Stability against breakup of a negative biexciton with hole mass 50 and electron mass 1 in a plane

Five point charges move in a continuous plane, with H = Σ pᵢ²/2mᵢ + Σᵢ<ⱼ qᵢqⱼ/rᵢⱼ and ħ = 1. Particles 1 to 5 have charges +1, +1, −1, −1, −1 and masses 50, 50, 1, 1, 1. E is the bottom of the spectrum, at zero total momentum. No exclusion principle is imposed, as if identical particles were bosons or all had different internal states. Labels such as 13 name groups of particles. Is there a bound state, and by how much?

All bounds are rounded outwards (lower ones down, upper ones up). Percentages come from the printed numbers and, except the first trial function's, are rounded down.

By the HVZ theorem the continuum starts at the lowest breakup into two fragments. A trial energy proves binding only against lower bounds on those. A fragment with no attraction counts as 0, and a pair with attraction −g/r and ν = 1/mᵢ + 1/mⱼ has −2g²/ν. Triples are bounded below by a verified local energy (Barta) or by their pairs, and quadruples by a splitting into triples. Upper bounds come from Gaussians or from their own breakups. Rounded outwards:
13, 14, 15, 23, 24, 25: g = 1, ν = 1.02, energy [−1.9608, −1.9607]
123, 124, 125: [−2.5589, −2.5501], at least 30% below its pair 13
134, 135, 145, 234, 235, 245: [−2.2104, −2.1943], at least 11% below its pair 13
1234, 1235, 1245: [−6.2409, −4.8503]
1345, 2345: [−2.9477, −2.1943]

The breakups, up to symmetry, are:
fragments | their charges | energy
1234 + 5 | 0, −1 | [−6.2409, −4.8503]
134 + 25 | −1, 0 | [−4.1712, −4.1550]
123 + 45 | +1, −2 | [−2.5589, −2.5501]
1345 + 2 | −2, +1 | [−2.9477, −2.1943]
345 + 12 | −3, +2 | 0
The lowest is 1234 + 5.

A first trial function is exp(−Σ aᵢⱼrᵢⱼ²), with a₁₃ = a₁₄ = a₁₅ = a₂₃ = a₂₄ = a₂₅ = 0.41 and the rest zero. Its kinetic energy is Σaν ≈ (6 × 0.41 × 1.02) ≈ 2.51. Each ⟨1/r⟩ is √(2π/Ω), where Ω is the pair's resistance in a network of conductances aᵢⱼ: Ω₁₂ = 1.626, Ω₁₃ = Ω₁₄ = Ω₁₅ = Ω₂₃ = Ω₂₄ = Ω₂₅ = 1.626, Ω₃₄ = Ω₃₅ = Ω₄₅ = 2.439. The potential energy is 1.966 − 6 × 1.966 + 3 × 1.605 ≈ −5.02. The total, about −2.51, is 60% short of −6.2409.

Sums of such Gaussians, symmetrized and with every aᵢⱼ locally optimized as a random search adds terms, under a growing cap on their widths, give in ball arithmetic the upper bounds U. Margins are relative, and rounded down.
Gaussians | U | margin below −6.2409 | below −4.8503 (no proof) | seconds
1 | −4.11 | −34.2% | −15.3% | 0.03
4 | −5.15 | −17.5% | 6.17% | 0.2
12 | −5.38 | −13.8% | 10.9% | 1.3
35 | −5.4349 | −13.0% | 12.0% | 3.5
100 | −5.4424 | −12.8% | 12.2% | 11
300 | −5.4432 | −12.8% | 12.2% | 62

The best U is 0.59 below the fragments' own upper bound, but two upper bounds prove nothing. Binding stays unproved until 1234 + 5 can be shown to lie above −5.4432. A separate splitting of H into triples gives E ≥ −9.375, so the binding energy is at most 4.53.

In the last trial state (⟨1/r⟩ is rounded so as to raise the energy, and ⟨r⟩ is uncertified):
pairs | qᵢqⱼ | ⟨1/r⟩ | ⟨r⟩ | ⟨r⟩ of the pair alone
12 | +1 | 2.4020 | 0.476 | –
13, 14, 15, 23, 24, 25 | −1 | 3.0543 | 0.665 | 0.510
34, 35, 45 | +1 | 1.6792 | 0.980 | –